A ground-state bootstrap for a spin-½ chain with XXZ, YYZ and XZ terms

Each site n ∈ ℤ has a spin ½, with Pauli matrices Xₙ, Yₙ, Zₙ, and

H = Σₙ [XₙXₙ₊₁Zₙ₊₂ + YₙYₙ₊₁Zₙ₊₂ − XₙZₙ₊₁].

Without a trial state, bound ⟨XₙXₙ₊₁⟩ and the energy per site, e, in every translation-invariant ground state.

Bounds are rounded outwards (lower ones down, upper ones up). Widths and percentages come from the printed bounds.

A ground state is stationary and no local operator A can lower its energy, so ⟨[H, A]⟩ = 0 and ⟨A†[H, A]⟩ ≥ 0. Here

[H, Xₙ] = 2i(−Xₙ₋₁Yₙ + Xₙ₋₂Xₙ₋₁Yₙ + Yₙ₋₂Yₙ₋₁Yₙ − Yₙ₋₁ZₙZₙ₊₁ − ZₙYₙ₊₁Zₙ₊₂),
[H, Yₙ] = 2i(Xₙ₋₁Xₙ − ZₙZₙ₊₁ − Xₙ₋₂Xₙ₋₁Xₙ − Yₙ₋₂Yₙ₋₁Xₙ + Xₙ₋₁ZₙZₙ₊₁ + ZₙXₙ₊₁Zₙ₊₂),
[H, Zₙ] = 2i(YₙZₙ₊₁ − Xₙ₋₁YₙZₙ₊₁ + Yₙ₋₁XₙZₙ₊₁ + XₙYₙ₊₁Zₙ₊₂ − YₙXₙ₊₁Zₙ₊₂).

A semidefinite program over locally translation-invariant density matrices on four spins gives only ⟨XₙXₙ₊₁⟩ ≥ −1. Each line adds one equation, or the real part of one inequality, rescaled and with its strings translated to the origin. It was picked for its gain and brevity, from up to 12 violated ones tried at that step. Its value at the previous optimum and the program's new bound follow.
- A = Y₁: ⟨X₁X₂ − Z₁Z₂ − X₁X₂X₃ + X₁Z₂Z₃ − Y₁Y₂X₃ + Z₁X₂Z₃⟩ = 0 (was −1.00), and now ⟨XₙXₙ₊₁⟩ ≥ −0.889.
- A = Y₁X₂: ⟨Z₁Z₂ − Y₁Y₃ − Z₁Z₃ − X₁X₂X₃ + X₁X₂X₃X₄ + Y₁Y₂X₃X₄ + Y₁Z₂Y₃Z₄⟩ = 0 (was 2.22), and now ⟨XₙXₙ₊₁⟩ ≥ −0.802.
- A = Y₁ − 2iZ₁ + 2iZ₁Z₂: ⟨4X₁ − 4Z₁ − 8X₁X₂ − 10X₁Z₂ − 8Y₁Y₂ + 4X₁Z₃ + 19X₁X₂Z₃ + 17Y₁Y₂Z₃⟩ ≤ −4 (was 8.76), and now ⟨XₙXₙ₊₁⟩ ≥ −0.729.
- A = X₁Y₂: ⟨X₁ + Z₁Z₂ − X₁X₃ − Z₁Z₃ − X₁Y₂Y₃ − X₁Z₂Z₃ + X₁X₂Y₃Y₄ + X₁Z₂X₃Z₄ + Y₁Y₂Y₃Y₄⟩ = 0 (was −0.67), and now ⟨XₙXₙ₊₁⟩ ≥ −0.716.

Starting afresh from e ≤ 1.582:
- A = Z₁ − 2iY₁Z₂: ⟨4X₁ + 13X₁Z₂ − 14X₁X₂Z₃ − 14Y₁Y₂Z₃ + 4Z₁X₂Z₃⟩ ≥ 4 (was −23.42), and now e ≤ 0.128.
- A = 2Y₂ − 2iX₁X₂ − Z₁Y₂: ⟨8X₁ + 2Z₁ + 17X₁Z₂ − 23X₁X₂Z₃ − 11Y₁Y₂Z₃ − 4Z₁X₂Z₃ + 2X₁X₂X₃Z₄ − 2Y₁X₂Y₃Z₄ + 4Z₁X₂X₃Z₄⟩ ≥ 8 (was −0.95), and now e ≤ 0.046.
- A = X₂ + Y₁Y₂ − iZ₁Y₂: ⟨Z₁ − 6X₁Z₂ + X₁X₂Z₃ + 7Y₁Y₂Z₃ + X₁X₂X₃Z₄ − Y₁X₂Y₃Z₄ − 2Y₁Y₂X₃Z₄⟩ ≤ 0 (was 1.64), and now e ≤ 0.020.
The short conditions tried left ⟨XₙXₙ₊₁⟩ ≤ 1 almost or wholly unchanged.

The state may be averaged over complex conjugation and over the Pauli strings that commute with H, which settles many equations. With the remaining ones that fit the window (for single strings A within it), and the inequalities of all A on k adjacent spins, the bounds are as follows. Widths are those of e, relative to the estimate |e| ≈ 1.322 from the trial state below.

spins | k | equations | ⟨XₙXₙ₊₁⟩ | e | width / |e| | time
3 | 1 | 1 | −0.875 to 1 | −1.623 to 0.129 | 133% | 0.08 s
4 | 2 | 5 | −0.664 to 1 | −1.582 to 0.001 | 120% | 0.1 s
5 | 3 | 22 | −0.427 to 0.371 | −1.3323 to −0.962 | 28% | 2 s
6 | 3 | 92 | −0.366 to 0.338 | −1.327 to −0.979 | 26% | 30 s

A matrix-product state of bond dimension 32 has ⟨XₙXₙ₊₁⟩ = 0.2773 and proves e ≤ −1.322. On five spins:

conditions | ⟨XₙXₙ₊₁⟩
equations only | −0.663 to 0.807
equations, k = 1 | −0.618 to 0.797
equations, k = 2 | −0.555 to 0.717
equations, k = 3 | −0.427 to 0.371
e ≤ −1.322 only | 0.088 to 0.381
equations, k = 3, e ≤ −1.322 | 0.136 to 0.311

The interval from commutators, of width 0.798, is 2.7 times wider than the one from the trial energy, of width 0.293. On five spins positivity alone gives e ≥ −1.3351, and commutators raise that to −1.3323, closing about 21% of its gap to −1.322. Without a trial state, the best bounds are −0.366 ≤ ⟨XₙXₙ₊₁⟩ ≤ 0.338 and −1.327 ≤ e ≤ −0.979. They come from the first table's row for six spins. The programs' certificates are not printed.